Temple and Schur bounds for Ni₃Gd as a triangle with a dangling site

Sites 1, 2, 3 are Ni²⁺ (s = 1); site 4 is Gd³⁺ (s = 7/2). H = Σ J Sᵢ·Sⱼ over 4 bonds (model values, cm⁻¹):
J = 25 on 2–3
J = 20 on 1–3
J = 8 on 1–2
J = −1 on 3–4
Bound E(S), the lowest energy of total spin S, and find the ground state's spin.

Bounds are rounded outwards (lower ones down, upper ones up), and the squared elements w and the terms of Schur's sum are rounded up. Errors and differences come from the printed numbers.

With S(…) summing spins, H is H₀ = 8 S₁·S₂ + 20 S(1,2)·S₃ plus V = 5 S₂·S₃ − S₃·S₄. If S(1,2) and S(1,2,3) have spins a and b, H₀ has Kambe's levels ε = −6 a(a+1) + 10 b(b+1) − 36. Piece by piece,
  5 S₂·S₃ ≥ −5×1×(1 + 1) = −10
  −S₃·S₄ ≥ −1×(7/2) = −3.5
So V ≥ −10 − 3.5 = −13.5.

By Weyl, a sector's nth level is at least its nth ε − 13.5; ρ is this bound for n = 2. Its first Kambe state has ⟨H⟩ = η ≥ E, where each bond of V adds J × projection factors × the dot product of the groups it joins. V's squared elements w to other states follow from 6j symbols, and only nonzero ones are listed. Temple gives E ≥ η − Σw/(ρ − η) if η < ρ. The Schur complement gives E ≥ L if L < ρ and Σ w/(ε − 13.5 − L) ≤ η − L.

S = 5/2, 6 multiplets: (a, b) = (2, 1) at ε = −52, (1, 1) at −28, (0, 1) at −16, (2, 2) at −12, …
  η = −52 + 5×(1/2)×(−3) − 1×(−1/2)×(−9/2) = −61.75, and ρ = −41.5.
  To (1, 1) at −28: w = 5²×5/12 < 10.4167
  To (2, 2) at −12: w = 81/16 = 5.0625
  Temple: E ≥ −61.75 − 15.4792/20.25 ≥ −62.515.
  Schur: L = −62.386 works, as 10.4167/20.886 + 5.0625/36.886 ≤ 0.498741 + 0.137248 = 0.635989 ≤ 0.636.

S = 7/2, 7 multiplets: (a, b) = (2, 1) at ε = −52, (1, 0) at −48, (1, 1) at −28, (0, 1) at −16, …
  η = −52 + 5×(1/2)×(−3) − 1×(−1/2)×(−1) = −60, and ρ = −61.5.
  To (1, 1) at −28: w = 5²×5/12 < 10.42
  To (2, 2) at −12: w = 9
  Temple fails, as η ≥ ρ.
  Schur: L = −61.501 works, as 10.42/20.001 + 9/36.001 ≤ 0.521 + 0.25 = 0.771 ≤ 1.501. Only L < ρ stops L from rising, although V doesn't couple the first state to the second.

S = 9/2, 6 multiplets: (a, b) = (2, 1) at ε = −52, (1, 1) at −28, (0, 1) at −16, (2, 2) at −12, …
  η = −52 + 5×(1/2)×(−3) − 1×(−1/2)×(7/2) = −57.75, and ρ = −41.5.
  To (1, 1) at −28: w = 5²×5/12 < 10.41667
  To (2, 2) at −12: w = 693/80 = 8.6625
  Temple: E ≥ −57.75 − 19.07917/16.25 ≥ −58.925.
  Schur: L = −58.62 works, as 10.41667/17.12 + 8.6625/33.12 ≤ 0.6084504 + 0.261549 = 0.8699994 ≤ 0.87.

Diagonalization certifies −62.16875 ≤ E(5/2) ≤ −62.16874. Errors from that upper end, relative to η − E ≈ −61.75 + 62.16874 = 0.41874, with Schur and Ritz keeping the lowest Kambe states exactly:
  Weyl: ≥ −65.5 (796%)
  Temple: ≥ −62.515 (83%)
  1 state: ≥ −62.386 (52%), ≤ −61.75 (100%)
  2 states: ≥ −62.205 (8.7%), ≤ −62.058 (26%)
  3 states: ≥ −62.202 (7.9%), ≤ −62.064 (25%)
  5 states: ≥ −62.16876 (<0.01%), ≤ −62.16867 (0.017%)
Second-order perturbation theory, −61.75 − 10.4167/24 − 5.0625/40 ≈ −62.311, is too low by 34% of η − E.

For other spins Weyl gives E(11/2) ≥ −25.5 from (2, 2), E(3/2) ≥ −25.5 from (2, 2), E(1/2) ≥ 34.5 from (2, 3), and no less for the rest. So S = 5/2 is lowest, by between −61.501 + 62.16874 = 0.66774 and −60 + 62.16875 = 2.16875 cm⁻¹.